BN¹¹⁺ at a bond length of 1.5, 3dπ state: a lower bound for an excited state, by cutting at its nodes

An electron moves around two fixed nuclei on the z axis: A, of charge 7, at z = −0.75, and B, of charge 5, at z = 0.75. Its distances are a from A and b from B. In atomic units, without the constant Coulomb energy between A and B,
  H = −∇²/2 + V, with V = −7/a − 5/b.
Use the prolate spheroidal coordinates λ = 2(a + b)/3 and μ = 2(a − b)/3, and let p = λ² − μ², so that λ ≥ 1, −1 ≤ μ ≤ 1 and V = 8μ/(3p) − 16λ/p. The eigenfunctions with angular momentum 1 about the axis can be taken to be (x + iy) times a function of λ times a function of μ. E is the energy of the one with no nodes in λ and one node in μ, named here by its united-atom limit. Numerically, E ≈ −7.39218 (computed). The task is to prove E ≥ −7.4 without a basis set.

With the factor x + iy taken out, 1.125p(H + 7.4) acts as the sum of
  L = −(λ² − 1)∂²/∂λ² − 4λ∂/∂λ + 8.325λ² − 18λ and
  M = −(1 − μ²)∂²/∂μ² + 4μ∂/∂μ + 3μ − 8.325μ².
Let F be L's eigenvalue with no nodes, and G be M's with one node. If −7.4 is replaced by a higher energy, F + G falls, because p > 0, and it vanishes at E. So the claim is that F + G ≥ 0. Numerically F ≈ −0.7785 and G ≈ 0.7943, so the two lower bounds can afford to lose 0.0158 between them.

To bound an eigenvalue with n nodes, cut the range at any n points. Vanishing there is n conditions, so by the min–max principle the eigenvalue is at least the lowest of the pieces' own lowest eigenvalues, for functions that vanish at the cuts. Nothing is lost if the cuts are at the true nodes. By Barta's inequality, a piece's lowest eigenvalue is at least the infimum of w = Lφ/φ, or Mφ/φ, for any smooth φ that is positive inside it. Take φ to be exp(−S) times a factor that vanishes at the cuts, with separate coefficients in S on each piece. Each round works on one variable, and first tries moving its cuts, if any are free to move. If there are none, or that wins back too little of the loss, it adds a term instead. The terms to try are drawn at random from a short list, with some constants sized from the computed mean of λ. They are judged by the total over the pieces, since moving the cuts can share out a gain. Optimized values are only computed. The losses come from the printed numbers, as does the final percentage, which is rounded up.

λ needs no cut.
On λ ≥ 1, with φ = exp(−αλ),
  w = −α²(λ² − 1) + (4α − 18)λ + 8.325λ².
The best choice is α ≈ 2.34, for which inf w ≈ −1.074.

First cut μ at the node of the united atom's spherical harmonic, μ = 0.
On −1 ≤ μ ≤ 0, with φ = −μ exp(−αμ),
  w = 2α(1 − μ²)/μ + 4 − α²(1 − μ²) + (3 − 4α)μ − 8.325μ².
The best choice is α ≈ 0.000, for which inf w ≈ −7.3.
On 0 ≤ μ ≤ 1, with φ = μ exp(−αμ),
  w = 2α(1 − μ²)/μ + 4 − α²(1 − μ²) + (3 − 4α)μ − 8.325μ².
The best choice is α ≈ 0.000, for which inf w ≈ −1.3.

Round 1. The bounds lose 0.30 on F and 8.1 on G, so work on G. The lowest piece is −1 ≤ μ ≤ 0. A piece's level rises as it shrinks, so adjust the cut numerically, towards equal bounds. Rounded, the new cut is at μ = −0.24, and inf w on the pieces is −4.0 and −4.1.

Round 2. The bounds lose 0.30 on F and 4.9 on G, so work on G. An attempt to move the cut gains little. The piece whose bound is furthest below its own computed level is −0.24 ≤ μ ≤ 1, where the best S is about 0.51μ, for which w is 3.7, 3.9, 2.7, 0.0 and −2.6 at μ = −0.2, 0.1, 0.4, 0.7 and 0.9. Try another term in S:
  term | inf w on each piece
  ln(2 − μ) | −0.60, 0.79
  ln(1 + μ²) | −1.03, 0.41
  μ⁶ | −1.57, −0.97
Keep ln(2 − μ), which has the highest total, so that S = αμ + β ln(2 − μ).

Round 3. The bounds lose 0.30 on F and 1.4 on G, so work on G. The lowest piece is −1 ≤ μ ≤ −0.24. A piece's level rises as it shrinks, so adjust the cut numerically, towards equal bounds. Rounded, the new cut is at μ = −0.34, and inf w on the pieces is 0.39 and 0.36.

Round 4. The bounds lose 0.30 on F and 0.43 on G, so work on G. An attempt to move the cut gains little. The piece whose bound is furthest below its own computed level is −0.34 ≤ μ ≤ 1, where the best S is about 2.393μ + 3.8 ln(2 − μ), for which w is 1.79, 1.71, 1.07, 0.38 and 1.55 at μ = −0.3, 0, 0.3, 0.6 and 0.9. Try another term in S:
  term | inf w on each piece
  1/(2 + μ) | 0.39, 0.80
  μ² | 0.39, 0.87
  1/(2 − μ) | 0.39, 0.76
  μ³ | 0.39, 0.72
Keep μ², which has the highest total, so that S = αμ + β ln(2 − μ) + γμ².

Round 5. The bounds lose 0.30 on F and 0.40 on G, so work on G. The lowest piece is −1 ≤ μ ≤ −0.34. A piece's level rises as it shrinks, so adjust the cut numerically, towards equal bounds. Rounded, the new cut is at μ = −0.371, and inf w on the pieces is 0.7837 and 0.7845.

Round 6. The bounds lose 0.30 on F and 0.011 on G, so work on F. The best S is about 2.34λ, for which w is −0.58, −1.04, −0.41, 12.52 and 81.52 at λ = 1.1, 1.4, 2, 3.7 and 6.9. Try another term in S:
  term | inf w
  1/(1 + λ) | −0.8034
  1/(3 + λ) | −0.8144
  λ³ | not tried, as it would send w to −∞ for large λ
  ln(λ) | −0.8183
Keep 1/(1 + λ), so that S = αλ + β/(1 + λ).

Round 7. The bounds lose 0.025 on F and 0.011 on G, so work on F. The best S is about 2.6429λ + 1.7/(1 + λ), for which w is −0.787, −0.791, −0.757, 2.209 and 25.776 at λ = 1.1, 1.4, 2, 3.7 and 6.9. Try another term in S:
  term | inf w
  1/(3 + λ) | −0.7789
  ln(3 + λ) | −0.7842
  ln(λ) | −0.7858
  λ² | not tried, as it would send w to −∞ for large λ
  1/λ | −0.7831
Keep 1/(3 + λ), so that S = αλ + β/(1 + λ) + γ/(3 + λ).

The bounds are now about −0.7789 and 0.7837, whose sum is safely positive. So it is enough to prove F ≥ −0.781 and G ≥ 0.781. On each piece, try subsets of the terms, and keep the fewest that leave room for rounding. Round their coefficients one at a time, optimizing the rest again. With these rounded coefficients, each piece's inequality is one for a polynomial on an interval, and is proved by Bernstein subdivision:
  λ ≥ 1: φ = exp(−S) with S = 2.797λ + 0.79/(1 + λ) + 6/(3 + λ) gives w ≥ −0.781
  −1 ≤ μ ≤ −0.371: φ = (−0.371 − μ) exp(−S) with S = 3.651μ + 6.64 ln(2 − μ) gives w ≥ 0.781
  −0.371 ≤ μ ≤ 1: φ = (0.371 + μ) exp(−S) with S = 0.18μ − 0.52 ln(2 − μ) − 0.75μ² gives w ≥ 0.781
Hence F + G ≥ 0, and E ≥ −7.4, which is within 0.11% of the computed E.